A conformal image of the disc, of degree 9

The region is the image of |z| < 1 under f = z + z²/5 − z⁷/35 − z⁹/45. Bound the lowest eigenvalue λ of the continuum −∇² with a hard wall.

Bounds are rounded outwards (lower ones down, upper ones up). Gaps and percentages come from the printed bounds.

Here f′ = 1 + 2z/5 − z⁶/5 − z⁸/5, and 2/5 + 1/5 + 1/5 ≤ 1, so Re f′ > 0 and f is one-to-one. Pulled back to the disc, with z = r exp(iθ), the problem is −∇²ψ = λ|f′|²ψ. The area is π(1 + 2/25 + 1/175 + 1/225) ≤ 1.09016π, so with j = 2.4048255…, Faber–Krahn gives λ ≥ j²/1.09016 ≥ 5.304. The trial state 1 − r² gives λ ≤ 1/(1/6 + 1/150 + 1/12600 + 1/24750) ≤ 5.766. The torsion function solves −∇²w₁ = |f′|² term by term:

source | term of w₁ | ∫source×w₁/π
1 | (1 − r²)/4 | 0.131956
4r²/25 | (1 − r⁴)/100 | 0.007087
r¹²/25 | (1 − r¹⁴)/4900 | 0.000192
r¹⁶/25 | (1 − r¹⁸)/8100 | 0.000120
4r/5 × cos θ | (r − r³)/10 × cos θ | 1/150
2r¹⁴/25 × cos 2θ | (r² − r¹⁶)/3150 × cos 2θ | 0.000001
−4r⁷/25 × cos 5θ | −(r⁵ − r⁹)/350 × cos 5θ | 0.000007
−2r⁶/5 × cos 6θ | −(r⁶ − r⁸)/70 × cos 6θ | 0.000051
−4r⁹/25 × cos 7θ | −(r⁷ − r¹¹)/450 × cos 7θ | 0.000004
−2r⁸/5 × cos 8θ | −(r⁸ − r¹⁰)/90 × cos 8θ | 0.000025

The last column adds up to m₁ ≤ 0.14611. The disc with the same torsional rigidity πm₁ has a lower level (Kohler-Jobin), so λ ≥ j²/√(8m₁) ≥ 5.3491. Iterate −∇²wₙ₊₁ = |f′|²wₙ exactly, with mₙ = ∫|f′|²wₙ/π and m₀ = area/π. Then wₙ has the energy m₂ₙ₋₁/m₂ₙ, an upper bound, and the variance m₂ₙ₋₂/m₂ₙ − (m₂ₙ₋₁/m₂ₙ)². From below, Payne–Rayner's (∫ψ)² ≥ (4π/λ)∫ψ² gives λ²ⁿ⁺¹ ≥ 4/m₂ₙ, and Temple can use λ₂ ≥ 10.6, twice Faber–Krahn's bound (Krahn–Szegő).

n | m₂ₙ₋₁ | m₂ₙ | variance | Payne–Rayner | Temple | upper | Temple's gap/upper | time so far
1 | 0.14610975 | 0.026226889 | 10.53 | 5.3428 | 3.477 | 5.571 | 38% | 4 ms
2 | 0.0048579882 | 0.00090442480 | 0.15 | 5.3596 | 5.343 | 5.372 | 0.54% | 40 ms
3 | 0.00016853364 | 3.1410546×10⁻⁵ | 0.0050 | 5.3614 | 5.36456 | 5.36552 | 0.018% | 0.2 s

The best mixtures of the first two, three and four iterates put λ in [5.352, 5.367], [5.365259, 5.365295] and [5.365292, 5.365293]. Against the last upper bound, Faber–Krahn is 1.1% too low, and Kohler-Jobin 0.30%.